Moment hierarchy for a compass-type model on the J₁–J₂–J₃ square lattice, K = (1, 0.5, 0.8)

Spins 1/2 with Pauli matrices σ = (X, Y, Z) sit on the infinite J₁–J₂–J₃ square lattice. Its 2D cell has one site (A), and A(1,0) is A shifted by (1,0) cells. Each cell's six bonds form three symmetry classes:
class 1, K₁ = 1: x-bond A–A(1,0); y-bond A–A(0,1) (first neighbours, making a connected net)
class 2, K₂ = 0.5: x-bond A–A(1,−1); y-bond A–A(1,1) (second neighbours, making separate nets)
class 3, K₃ = 0.8: z-bonds A–A(2,0), A–A(0,2) (third neighbours, making separate nets)
H = Σ K σᵞᵢσᵞⱼ counts each bond once. Here γ is the bond's own axis. Bound the ground-state energy per site, e.

Bounds and proved ranges are rounded outwards (lower ends down, upper ends up). Gaps and percentages come from the printed numbers.

Let k₁, k₂, k₃ be the means of ⟨σᵞσᵞ⟩ over each class. Then e = 2k₁ + k₂ + 1.6 k₃. A symmetry that permutes the bonds' axes permutes X, Y and Z with them, by a rotation that includes time reversal if the permutation is odd. Squares give a first bound. Products are symmetrized, so that anticommuting strings cancel, and a string outside H is bounded by ±1.
Call A site 0 and A(1,0), A(−1,0), A(0,1), A(0,−1), A(1,−1), A(−1,1), A(1,1), A(−1,−1), A(2,0), A(−2,0), A(0,2), A(0,−2) sites 1 to 12, with T₁ = X₀X₁+X₀X₂+Y₀Y₃+Y₀Y₄, T₂ = X₀X₅+X₀X₆+Y₀Y₇+Y₀Y₈ and T₃ = Z₀Z₉+Z₀Z₁₀+Z₀Z₁₁+Z₀Z₁₂. For V = 5.3 + T₁ + 0.5 T₂ + 0.8 T₃,
  0 ≤ V² = 28.09 + 10.6 T₁ + 5.3 T₂ + 8.48 T₃ + T₁² + T₁T₂ + 1.6 T₁T₃ + 0.25 T₂² + 0.8 T₂T₃ + 0.64 T₃².
On average T₁ = 4k₁, T₂ = 4k₂, T₃ = 4k₃, T₁² ≤ 8, T₁T₂ ≤ 8, T₁T₃ = 0, T₂² ≤ 8, T₂T₃ = 0 and T₃² ≤ 16, so 42.4 k₁ + 21.2 k₂ + 33.92 k₃ ≥ −56.33.
Multiplying by 0.04717 gives e ≥ −2.65709 + R, with the remainder R = −0.000008 k₁ − 0.000004 k₂ − 0.000007 k₃ (rounded away from zero). Since k₁ ≤ 1, k₂ ≤ 1 and k₃ ≤ 1, R ≥ −0.00002. So e ≥ −2.6572.

Any state bounds e from above. These repeat a unit along the given cell vectors, perhaps with commuting or disjoint gates on top, so that interval arithmetic can evaluate them on the infinite lattice.
optimized unit | repeated by | e ≤
four unentangled spins | (2,−2) (1,1) | −1.6 + 10⁻⁶
four spins with 24 commuting gates exp(−iθSᶻSᶻ), one a bond, in local axes | (2,−2) (1,1) | −1.7933
one 16-site cluster | (4,0) (0,4) | −1.7428
one 16-site cluster joined by four 4-site gates | (4,0) (0,4) | −1.7918

The matrix ⟨P†Q⟩ over any list of operators is positive semidefinite in every state. A ground state averaged over symmetries keeps its energy, so entries can be equated under translations and 4 point operations, and many vanish or coincide by spin symmetries and time reversal. Optimizing over the remaining entries, or moments, is a semidefinite program, whose dual certificate is verified in interval arithmetic. The list is centred on A, with 1 included, and reach is the sum of an operator's sites' distances from the centre, in bonds. For example, with A, A(1,0), A(0,1), A(1,−1) as sites 0 to 3, the matrix's real part includes
P \ Q | X₀ | X₁ | X₃ | iZ₀Y₂
X₀ | 1 | k₁ | k₂ | k₁
X₁ | k₁ | 1 | ⟨X₁X₃⟩ | 0
X₃ | k₂ | ⟨X₁X₃⟩ | 1 | 0
iZ₀Y₂ | k₁ | 0 | 0 | 1

rung | operators added (how many) | moments | e ≥ | relative gap to −1.7933 | uncertified k₁, k₂, k₃ | seconds
1 | X, Y, Z to reach 1 (39); H's own bond strings to reach 1 (12) | 30 | −2.6571 | 48% | −0.56, −0.56, −0.60 | <0.1
2 | X, Y, Z to reach 3 (255); H's own bond strings to reach 4 (178) | 754 | −2.6571 | 48% | −0.56, −0.56, −0.60 | 0.7
3 | other Pauli strings on bonds to reach 1 (96) | 1384 | −1.9103 | 6.5% | −0.35, −0.29, −0.57 | 2
4 | X, Y, Z to reach 5 (663); H's own bond strings to reach 6 (410); other Pauli strings on bonds to reach 2 (336) | 4702 | −1.8813 | 4.9% | −0.31, −0.24, −0.63 | 66

Starting from rung 3's −1.9103, each group of operators is either dropped or extended by one shell, and the extensions' gains were used to choose rung 4:
operators | e ≥ if dropped | next reach (how many) | moments | e ≥ if extended
X, Y, Z | −2.1470 | 4 (435) | 1558 | −1.8898
H's own bond strings | −1.9103 | 5 (314) | 2312 | −1.9103
other Pauli strings on bonds | −2.6571 | 2 (336) | 2648 | −1.9016
Dropping other Pauli strings on bonds costs most, 0.7468 or 638% of that rung's gap. Of the extensions that were run, that of X, Y, Z gains most, 0.0205 or 18% of that rung's gap.

Rung 4 raises the −2.6572 worked out above to −1.8813, with a separate certificate that isn't printed. So −1.8813 ≤ e ≤ −1.7933, which is 0.1933 to 0.2813 below the unentangled state's −1.6. Diagonalizing 16 sites with periods (3,2) (2,−4) gives an uncertified −1.7292, which the upper bound rules out for the infinite lattice. Minimizing and maximizing a mean under rung 3 and e ≤ −1.7933 bounds it too.
symmetry-averaged mean | rung 4, uncertified | best trial state | proved range
k₁ | −0.313 | −0.152 | −0.570 to −0.092
k₂ | −0.245 | −0.076 | −0.537 to 0.000
k₃ | −0.632 | −0.883 | −0.954 to −0.105

At other values of K₃, rung 3 and a state with commuting gates, its repeating unit and angles chosen afresh for each row, give these bounds, beside the rung's uncertified means:
K₃ | e ≥ | e ≤ | relative gap | k₁ | k₂ | k₃
0.2 | −1.6769 | −1.6173 | 3.7% | −0.57 | −0.52 | −0.06
0.4 | −1.7090 | −1.6386 | 4.3% | −0.56 | −0.51 | −0.11
0.6 | −1.7692 | −1.6714 | 5.9% | −0.53 | −0.47 | −0.21
1 | −2.2115 | −2.1554 | 2.6% | −0.19 | −0.13 | −0.85
1.2 | −2.5669 | −2.5297 | 1.5% | −0.14 | −0.09 | −0.92
1.6 | −3.3199 | −3.2975 | 0.68% | −0.10 | −0.06 | −0.96